The least central charge that holds a charge −1/6 of mass 15 beside an electron, in an S state

In continuous space, with ħ = 1, take particle 1 of mass 1 and charge −1, particle 2 of mass 15 and charge −1/6, and a fixed centre of charge Z:
H = p₁²/2 + p₂²/30 − Z/r₁ − Z/(6r₂) + 1/(6r₁₂),
with r₁ and r₂ measured from the centre. The sector with L = 0 and even parity has a level below the 1s energy of particle 1 and the centre exactly when Z exceeds a critical value Z*. Enclose Z*.

Bounds are rounded outwards (lower ones down, upper ones up), with the final value of Z rounded down. Gaps come from the printed numbers, as does the percentage, which is rounded down.

Scaling. In the Bohr units of particle 1 and the centre, with λ = 1/Z, binding means that M(λ) = p₁²/2 + (1/15)p₂²/2 − 1/r₁ − 1/(6r₂) + λ/(6r₁₂) + ½ has a negative level. M rises with λ, so one trial function bounds λ* = 1/Z* from below. An upper bound needs a proof that M ≥ 0.

Counting levels. With Π the projector on particle 1's 1s state, Cauchy–Schwarz gives 1/r₁₂ ≥ Π/d(r₂), where d(r) = r + 1/r − (1/r + ½)exp(−2r) is the mean of r₁₂ in that state. Outside Π, M is then at least ½ − ⅛ − 5/24 = 1/6. So M has no more negative levels than p²/30 + v in the s wave, with v = (1/6)(λ/d − 1/r). At λ = 1.01, v is −0.23, −0.073, −0.016, −0.0021, −1.2e-4 and 6.3e-5 at r = 0.5, 1, 2, 4, 8 and 16. By Sturm's theorem, the nodes of the zero-energy solution in a step potential below v bound the number of levels:
λ | nodes at r | levels, at most
1 | 0.90, 21 | 2
1.005 | 0.91, 36 | 2
1.01 | 0.91 | 1
1.03 | 0.91 | 1
2.065 | none | 0
The projection alone thus gives λ* ≤ 2.065.

Temple's bound for a coupling. M = M(1.01) has at most one negative direction, so any ψ with ⟨M⟩ < 0 gives M ≥ −|Mψ⟩⟨Mψ|/|⟨M⟩|. Cauchy–Schwarz bounds |Mψ⟩⟨Mψ| by K × 1/(6r₁₂), with K = ⟨Mψ|6r₁₂|Mψ⟩. Hence λ* ≤ 1.01 + K/|⟨M⟩|, while any ψ gives λ* ≥ 1.01 − ⟨M⟩/⟨1/(6r₁₂)⟩. The two sides are optimized separately and evaluated in interval arithmetic, among
ψ = P(Ω) exp(−r₁ − 1.7r₂) + P(Ω − 1) exp(−1.5r₁ − 5.6r₂),
where each P(n) is any polynomial of degree n in r₁, r₂, r₁₂ (absent for n < 0).
Ω | terms | λ* ≥ | λ* ≤ | gap/(λ* − 1) | seconds
0 | 1 | 1.44 | 4.20 | 4.3 | 0.01
1 | 5 | 1.59 | 2.35 | 1.2 | 0.01
2 | 14 | 1.637 | 1.728 | 0.14 | 0.02
3 | 30 | 1.640 | 1.652 | 0.019 | 0.06
4 | 55 | 1.6411 | 1.6424 | 0.0020 | 0.2
5 | 91 | 1.64115 | 1.64131 | 2.5e-4 | 0.7
6 | 140 | 1.641152 | 1.641206 | 8.4e-5 | 2
7 | 204 | 1.641152 | 1.641173 | 3.3e-5 | 4
8 | 285 | 1.6411527 | 1.6411613 | 1.3e-5 | 8
9 | 385 | 1.6411527 | 1.6411569 | 6.6e-6 | 20
At Ω = 3, for example, the upper bound's function has ⟨M⟩ ≈ −0.07019 and K ≈ 0.04506. Gaps are divided by λ* − 1 ≈ 0.641. The best bounds give 0.6093262 ≤ Z* ≤ 0.6093279.

What mattered at Ω = 7:
restriction | terms | λ* ≥ | λ* ≤ | gap/(λ* − 1)
no r₁₂ in P | 64 | 1.61 | 2.04 | 0.67
only even powers of r₁₂ | 120 | 1.639 | 1.710 | 0.11
P linear in r₁₂ | 113 | 1.6410 | 1.6457 | 0.0073
without exp(−1.5r₁ − 5.6r₂) | 120 | 1.64115 | 1.64129 | 2.2e-4

What follows. Binding survives a net Coulomb repulsion at long range, down to a central charge at least 39.06% below 1. In the last four rungs the best trial function at its threshold has ⟨r₁₂⟩ = 2.11, 2.11, 2.11 and 2.11 (uncertified), and in the last ⟨1/r₁₂⟩ = 0.662. For Z between Z* and 0.990 the sector has exactly one bound level.